Exactly solvable pieces for the spin-1/2 Heisenberg model on the bond-decorated PtS net, J = (1, 1/2)

Spins 1/2 sit on the infinite PtS net with an extra site on every bond. Its 3D cell has twelve sites (A1, A2, B1, B2, C1 to C8), and C3(0,1,0) is C3 shifted by (0,1,0) cells. Each cell's 16 bonds form two symmetry classes:
class 1, J₁ = 1: A1–C1, A1–C2, A1–C3(0,1,0), A1–C7, A2–C4, A2–C5, A2–C6, A2–C8 (making four-arm stars)
class 2, J₂ = 1/2: B1–C1, B1–C3, B1–C4, B1–C5(−1,0,0), B2–C2(0,0,−1), B2–C6(−1,0,0), B2–C7(0,−1,−1), B2–C8 (making four-arm stars)
H = Σ J Sᵢ·Sⱼ counts each bond once, with ħ = 1. Bound the ground-state energy per site, e.

Decimal bounds are rounded outwards (lower ones down, upper ones up). Gaps and percentages come from the printed numbers.

Let cₖ be the mean of ⟨S·S⟩ over class k. The classes have 2/3 and 2/3 bonds per site, so e = (2/3)c₁ + (1/3)c₂. An operator inequality on a small piece, averaged over its symmetry copies, constrains c₁ and c₂ in any state. Minimizing e under such constraints gives a lower bound. A piece's sites are numbered as listed, and a sum of spins shares its letter with its quantum number.

Single bonds allow −3/4 ≤ c₁, c₂ ≤ 1/4, so e ≥ −3/4, with the optimum c = (−3/4, −3/4).

Stars.
(a) On the four-arm star {A1, C1, C2, C7, C3(0,1,0)}, K = S₂+S₃+S₄+S₅ and T = S₁+K give S₁·K = (1/2)T(T+1) − (1/2)K(K+1) − 3/8, with minimum −3/2 at (K, T) = (2, 3/2) (next −1 at (1, 1/2), then 0 at (0, 1/2)). Its four bonds of class 1 give 4c₁ ≥ −3/2, which the last optimum's −3 violates.
(b) The four-arm star {B1, C1, C3, C4, C5(−1,0,0)} has the levels of (a). Its four bonds of class 2 give 4c₂ ≥ −3/2, which the last optimum's −3 violates.
By (a) and (b), e = (1/6)(4c₁) + (1/12)(4c₂) ≥ −1/4 − 1/8 = −3/8, now at c = (−3/8, −3/8).

Trial states give upper bounds.
Put C1, C2, C3, C4, C5, C6, C7 and C8 down and A1, A2, B1 and B2 up in every cell. Then 8 of 8 and 8 of 8 bonds are antiparallel, so c = (−1/4, −1/4) and e ≤ −1/4 = −0.25.
On each antiparallel bond, with i up and j down, now apply exp(−2iθ SˣᵢSʸⱼ), and write s = sin θ, u = cos θ. These gates commute, and a partner of spin S shortens a site's mean spin by u^(2S). Summing 2S over a site's partners gives m = 4 (A1, A2, B1, B2) and 2 (C1, C2, C3, C4, C5, C6, C7, C8). With g = uᵐ⁻¹, a gated bond's ⟨S·S⟩ is multiplied by gᵢgⱼ + s(gᵢ + gⱼ):
  c₁ = −(1/4)u⁴ − (1/4)su − (1/4)su³
  c₂ = −(1/4)u⁴ − (1/4)su − (1/4)su³
At s = 0.36, c ≈ (−0.3464, −0.3464) and e ≤ −0.3464.
Or isolate the three-arm stars {A1, C1, C2, C7} and {A2, C4, C5, C6} and the bonds {B1, C3} and {B2, C8}, repeated in every cell. Rotation-averaged ground states make all other bonds vanish. On {A1, C1, C2, C7}, K = S₂+S₃+S₄ and T = S₁+K give S₁·K = (1/2)T(T+1) − (1/2)K(K+1) − 3/8, with minimum −5/4 at (K, T) = (3/2, 1). So e ≤ (−2 × 5/4 − 2 × 3/8)/12 = −13/48 < −0.2708.

Each row keeps the pieces above it, except in the last column. Gaps run from the exact fractions above to the −0.3464 of the gated state, relative to its magnitude.
pieces added | inequalities kept for these pieces (the strongest for each left side) | e ≥ | gap | e ≥ from these and single bonds
single bonds | 4 | −0.7500 | 117% | −0.7500
stars | 3 | −0.3750 | 8.3% | −0.3750
Of the inequalities kept in all rows together, one isn't printed above, as no bound in the table needs it.

So −0.3750 ≤ e ≤ −0.3464. The gated state leaves slack 0.1144 in (a) and 0.1144 in (b). Multiplied by 1/6 and 1/12, that is 67% and 33% of the gap of 0.0286. With e ≤ −0.3464, the inequalities above force −0.375 ≤ c₁ ≤ −0.332; −0.375 ≤ c₂ ≤ −0.289. Separable pairs have c₁ ≥ −1/4 and c₂ ≥ −1/4, so there are entangled bonds in classes 1 and 2.